24 strictly correlated electrons in a dome-shaped cloud with a dome-shaped core

In continuous three-dimensional space, 24 electrons have a density ρ that is the sum of a part ∝ (1 − r²/4)^(3/2) for r < 2, holding 4, and a part ∝ (1 − r²/16) for r < 4, holding 20. Pairs at distance d repel with w = 1/d. V is the least mean repulsion of any plan, a joint distribution of the 24 positions with density ρ.

Bounds on V are rounded outwards (lower ones down, upper ones up), and percentages come from the printed numbers unless stated otherwise. Each ⟨1/r⟩_k is rounded up.

A simple plan puts electron k in the k-th concentric shell of unit charge, in a random direction. By Newton's theorem it sees the inner ones as central charges, so V ≤ Σ(k − 1)⟨1/r⟩_k ≤ 1·1.15 + 2·0.936 + 3·0.818 + 4·0.735 + 5·0.671 + 6·0.618 + 7·0.572 + 8·0.531 + 9·0.494 + 10·0.464 + 11·0.438 + 12·0.417 + 13·0.398 + 14·0.381 + 15·0.366 + 16·0.352 + 17·0.340 + 18·0.328 + 19·0.316 + 20·0.305 + 21·0.293 + 22·0.281 + 23·0.266 ≤ 106.6.

Upper bounds. The mean number N(r) within r is 1, 2, … at r = 0.764, 0.984, 1.15, 1.30, 1.43, 1.56, 1.68, 1.82, 1.96, 2.09, 2.22, 2.35, 2.46, 2.57, 2.68, 2.79, 2.90, 3.00, 3.11, 3.23, 3.35, 3.48, 3.65. Cut ρ into 2400 thin shells of equal weight, deal them into 100 equally likely configurations, optimize each one's angles and rotate it at random. Placing electrons at N(r) = t, 1 + t, 2 + t, … for 0 < t < 1 gives V ≤ 95.333, the zigzag t, 2 − t, 2 + t, 4 − t, 4 + t, … gives 95.281, and annealing the deal gives 95.254 (17 s).

Lower bounds. Suppose w ≥ g = u(r) + u(r′) + Σ_{l≤L} K_l(r, r′) P_l(cos θ) at all radii and mutual angles θ, where each kernel K_l is positive semidefinite. Summed over all pairs and self-pairs, its term is a sum of squared multipole moments, which average at least those of ρ (zero for l > 0). So V ≥ 23∫ρu + ½∬ρρK₀ − ½Σ∫ρK_l(r, r). A semidefinite program finds g in 22 radial splines, and interval arithmetic checks it everywhere, lowering it slightly where needed. Gaps to the best plan are relative to its repulsion:
L | unknowns | V ≥ | gap | time | g at r = r′ = 2.3
0 | 253 | 66.238 | 30% | 5 s | 0.217
1 | 506 | 87.359 | 8.3% | 7 s | 0.307 + 0.144 cos θ
2 | 759 | 92.104 | 3.3% | 7 s | 0.336 + 0.184 cos θ + 0.066 P₂
3 | 1012 | 94.343 | 0.96% | 10 s | 0.356 + 0.224 cos θ + 0.114 P₂ + 0.046 P₃
4 | 1265 | 94.960 | 0.31% | 11 s | 0.366 + 0.244 cos θ + 0.141 P₂ + 0.068 P₃ + 0.022 P₄
6 | 1771 | 95.164 | 0.094% | 16 s | 0.374 + 0.260 cos θ + 0.163 P₂ + 0.090 P₃ + 0.041 P₄ + 0.013 P₅ + 0.002 P₆
8 | 2277 | 95.167 | 0.091% | 30 s | 0.374 + 0.260 cos θ + 0.163 P₂ + 0.089 P₃ + 0.040 P₄ + 0.013 P₅ + 0.002 P₆
Terms of g under 0.0005 in size are left out.

So 95.167 ≤ V ≤ 95.254. What follows is uncertified. In the best plan, multipole fluctuations account for 5% of the unrounded gap (l = 2), 6% (l = 3), 4% (l = 4), 4% (l = 5) and 5% (l = 6). The rest is any other l, w − g on the plan's pairs, and discretization.

The bound's derivative approximates the Kantorovich potential v = δV/δρ; a trap −v would balance the repulsion. The last three columns are averages over the best plan, for an electron at r and for the count within r:
r | N(r) | ρ | v − v(3.8) | r² × outward force | distance to nearest neighbour | count's variance
0.44 | 0.20 | 0.56 | 5.83 | 0.17 | 1.4 | 0.2
0.64 | 0.61 | 0.53 | 5.61 | 0.52 | 1.4 | 0.2
1.2 | 3.32 | 0.38 | 4.70 | 2.71 | 1.4 | 0.9
1.5 | 5.56 | 0.28 | 4.11 | 4.57 | 1.5 | 0.3
1.8 | 7.88 | 0.18 | 3.49 | 6.72 | 1.6 | 1.8
2.2 | 10.81 | 0.13 | 2.68 | 9.73 | 1.7 | 0.9
2.5 | 13.35 | 0.11 | 2.09 | 11.95 | 1.9 | 3.3
2.8 | 16.11 | 0.095 | 1.54 | 13.91 | 2.0 | 1.1
3 | 17.97 | 0.082 | 1.19 | 15.09 | 2.1 | 0.8
3.3 | 20.61 | 0.060 | 0.710 | 16.60 | 2.3 | 1.3
3.7 | 23.26 | 0.027 | 0.135 | 18.34 | 2.3 | 0.6
3.8 | 23.66 | 0.018 | 0 | 18.69 | 2.3 | 0.2

How closely the rounded series for g follow w at r = r′ = 2.3 (rounded and not yet lowered, they can slightly exceed it):
θ | w | L = 1 | L = 2 | L = 4 | L = 8
15° | 1.665 | 0.446 | 0.573 | 0.798 | 0.879
30° | 0.840 | 0.432 | 0.537 | 0.688 | 0.727
45° | 0.568 | 0.409 | 0.483 | 0.553 | 0.561
60° | 0.435 | 0.379 | 0.420 | 0.434 | 0.435
75° | 0.357 | 0.344 | 0.357 | 0.353 | 0.356
90° | 0.307 | 0.307 | 0.303 | 0.304 | 0.307
105° | 0.274 | 0.270 | 0.262 | 0.273 | 0.274
120° | 0.251 | 0.235 | 0.236 | 0.250 | 0.250
150° | 0.225 | 0.182 | 0.218 | 0.221 | 0.225
180° | 0.217 | 0.163 | 0.218 | 0.217 | 0.217

Each program's dual is a relaxed pair distribution. In any plan 24 + 2⟨Σ_{i<j} P_l(cos θ)⟩ is a mean square, but these distributions need to keep it nonnegative only for l ≤ L:
l | L = 1 | L = 2 | L = 4 | L = 8 | plan
1 | 0.1 | 0.04 | 0.2 | 0.2 | 0.1
2 | −247 | 0.9 | 0.2 | 0.4 | 0.5
3 | 58 | −252 | 1.0 | 0.6 | 1.0
4 | 221 | 206 | 9 | 9 | 9
5 | −18 | 17 | −94 | 6 | 5
6 | −131 | 184 | 137 | 3 | 9